The four lowest ²S levels of Fe²³⁺, by Lehmann's method

Fe²³⁺ has three electrons around a clamped point nucleus of charge Z = 26. In the continuum, H = Σᵢ(pᵢ²/2 − 26/rᵢ) + Σᵢ<ⱼ 1/rᵢⱼ hartree. The sector ²S has spin 1/2, L = 0 and even parity, with multiplets at E₁ ≤ E₂ ≤ …. Enclose E₁, E₂, E₃ and E₄.

Bounds and ranges are rounded outwards (lower ends down, upper ends up), with c and η rounded up. Gaps and the last table's ranges come from the printed numbers.

For a large nuclear charge Z, first-order perturbation theory gives:
order as Z → ∞ | configuration | energy | at Z = 26
1 | 1s²2s | −(9/8)Z² + 1.0228Z | −733.91
2 | 1s²3s | −(19/18)Z² + 0.8182Z | −692.28
3 | 1s²4s | −(33/32)Z² + 0.7379Z | −677.94
4 | 1s²5s | −(51/50)Z² + 0.6989Z | −671.35
5 | 1s²6s | −(73/72)Z² + 0.6770Z | −667.79

Lehmann's method needs a proved count of the ²S levels below some ρ. Bazley's inequality 1/r₁₂ ≥ P(P r₁₂ P)⁻¹P gives solvable Hamiltonians below H, where P projects on pairs from a set of hydrogenic and compact Slater-type orbitals. All omitted orbitals of each l are lowered to the first of them (marked ≥) and feel no repulsion, so the lowest state that uses one is infinitely degenerate, and caps every bound.
orbitals | states | cap (core + omitted orbitals) | E₁ ≥ | E₂ ≥ | E₃ ≥ | E₄ ≥ | E₅ ≥
no repulsion | – | – | −760.5 | −713.556 | −697.125 | −689.52 | −685.389
1s–6s | 70 | ¹S + ≥7s at −670.487 | −739.217 | −696.855 | −682.231 | −675.514 | −671.906
1s–6s + 2 compact | 119 | ¹S + ≥7s at −667.846 | −736.061 | −694.031 | −679.522 | −672.848 | −669.258
1s–7s + 5 compact | 289 | ¹S + ≥8s at −665.739 | −735.264 | −693.375 | −678.935 | −672.290 | −668.695
1s–7s + 25 compact | 2974 | ¹S + ≥8s at −665.404 | −734.564 | −692.837 | −678.441 | −671.837 | −668.280
1s–10s + 25 compact | 3954 | ¹S + ≥11s at −662.916 | −734.567 | −692.837 | −678.436 | −671.821 | −668.246

From above, 600 Gaussians exp(−Σ aᵢⱼ rᵢ·rⱼ), projected on ²S, give E₁ ≤ −734.315900, E₂ ≤ −692.58654, E₃ ≤ −678.1889 and E₄ ≤ −671.5703. E₁ and E₂ are at least 41 apart; E₂ and E₃ are at least 14 apart; E₃ and E₄ are at least 6.3 apart; E₄ and E₅ are at least 3.3 apart. So exactly four levels lie below ρ = −668.246.

If (H − x)(H − ρ)/(H + c) is negative on a j-dimensional trial space, with H + c > 0, at least j levels lie between x and ρ. For normalized Ritz vectors ψᵢ with values Uᵢ, the inverse is needed only on Rᵢ = (H − Uᵢ)ψᵢ, and only from above (Goerisch). Split H into kinetic and potential energy, T + V. In this sector H ≥ −734.564, so a dilation gives 0.77T + V ≥ −734.564/0.77. Hence H + c ≥ 0.23(T + 400) for c = 1046 ≥ 0.23 × 400 + 734.564/0.77. Heat kernels then give a matrix η ≥ ⟨Rᵢ,(T + 400)⁻¹Rⱼ⟩. As (ρ + c)/0.23 ≤ 1650, level i loses about 1650ηᵢᵢ/(ρ − Uᵢ) while that is well below the spacings. Otherwise a higher vector's loss can drag down the levels beneath it. The proved bounds solve the whole 4×4 problem, in ball arithmetic.
25 Gaussians (1.6 s):
  U₁ = −733.549, ‖R₁‖² = 82600, η₁₁ = 0.728, proved E₁ ≥ −868
  U₂ = −691.890, ‖R₂‖² = 79800, η₂₂ = 0.705, proved E₂ ≥ −768.8
  U₃ = −677.532, ‖R₃‖² = 79000, η₃₃ = 0.683, proved E₃ ≥ −750.8
  U₄ = −670.931, ‖R₄‖² = 78600, η₄₄ = 0.672, proved E₄ ≥ −734.6
80 Gaussians (5.0 s):
  U₁ = −734.296, ‖R₁‖² = 18800, loss ≈ 1650 × 0.0177/66.1 = 0.44, proved E₁ ≥ −734.737
  U₂ = −692.570, ‖R₂‖² = 18400, loss ≈ 1650 × 0.0156/24.3 = 1.1, proved E₂ ≥ −693.63
  U₃ = −678.172, ‖R₃‖² = 18100, loss ≈ 1650 × 0.0141/9.93 = 2.3, proved E₃ ≥ −680.62
  U₄ = −671.555, ‖R₄‖² = 17900, loss ≈ 1650 × 0.0135/3.31 = 6.7, proved E₄ ≥ −677.95
250 Gaussians (28 s):
  U₁ = −734.3154, ‖R₁‖² = 3550, loss ≈ 1650 × 4.76×10⁻⁴/66.1 = 0.012, proved E₁ ≥ −734.3274
  U₂ = −692.5858, ‖R₂‖² = 3430, loss ≈ 1650 × 7.91×10⁻⁴/24.3 = 0.054, proved E₂ ≥ −692.6392
  U₃ = −678.188, ‖R₃‖² = 3440, loss ≈ 1650 × 7.33×10⁻⁴/9.94 = 0.12, proved E₃ ≥ −678.310
  U₄ = −671.569, ‖R₄‖² = 3600, loss ≈ 1650 × 7.98×10⁻⁴/3.32 = 0.40, proved E₄ ≥ −671.963
600 Gaussians (190 s):
  U₁ = −734.315900, ‖R₁‖² = 1340, loss ≈ 1650 × 3.26×10⁻⁵/66.1 = 8.1×10⁻⁴, proved E₁ ≥ −734.316711
  U₂ = −692.58654, ‖R₂‖² = 1320, loss ≈ 1650 × 3.46×10⁻⁵/24.3 = 0.0023, proved E₂ ≥ −692.58889
  U₃ = −678.1889, ‖R₃‖² = 1330, loss ≈ 1650 × 6.39×10⁻⁵/9.94 = 0.011, proved E₃ ≥ −678.1996
  U₄ = −671.5703, ‖R₄‖² = 1330, loss ≈ 1650 × 8.27×10⁻⁵/3.32 = 0.041, proved E₄ ≥ −671.6112

Lower bounds with 600 Gaussians, and gaps relative to binding energies of about 74.4, 32.7, 18.3 and 11.7:
method | E₁ | E₂ | E₃ | E₄
comparison Hamiltonian | −734.564 (0.33%) | −692.837 (0.77%) | −678.436 (1.4%) | −671.821 (2.1%)
Lehmann without the weight 1/(H + c) | −1072 (454%) | −812 (365%) | −754.8 (419%) | −746.6 (641%)
one vector, ρ = the next comparison level | −734.31711 (0.0016%) | −692.59046 (0.012%) | −678.2053 (0.090%) | −671.6112 (0.35%)
one vector, ρ = the bound just proved for the level above | −734.31710 (0.0016%) | −692.59040 (0.012%) | −678.2048 (0.087%) | −671.6112 (0.35%)
all four vectors together | −734.316711 (0.0011%) | −692.58889 (0.0072%) | −678.1996 (0.058%) | −671.6112 (0.35%)
For E₁, moving ρ from −692.837 to −668.246 by including the higher vectors narrows the gap by a factor of 1.5.

The ²S continuum starts at the lowest ¹S level of Fe²⁴⁺, which a separate calculation puts in [−659.90740, −659.90732]. The best enclosures follow, with each binding energy also written as 288/ν². The last two columns are the trial states', and uncertified.
i | Eᵢ | Eᵢ − E₁ | binding | ν | ⟨Σrᵢ⟩ | repulsion
1 | [−734.316711, −734.315900] | 0 | [74.40850, 74.40940] | [1.967353, 1.967366] | 0.360 | 25.77
2 | [−692.58889, −692.58654] | [41.7270, 41.7302] | [32.6791, 32.6816] | [2.96855, 2.96867] | 0.668 | 20.66
3 | [−678.1996, −678.1889] | [56.116, 56.128] | [18.281, 18.293] | [3.9678, 3.9692] | 1.10 | 18.69
4 | [−671.6112, −671.5703] | [62.704, 62.747] | [11.662, 11.704] | [4.9605, 4.9695] | 1.66 | 17.73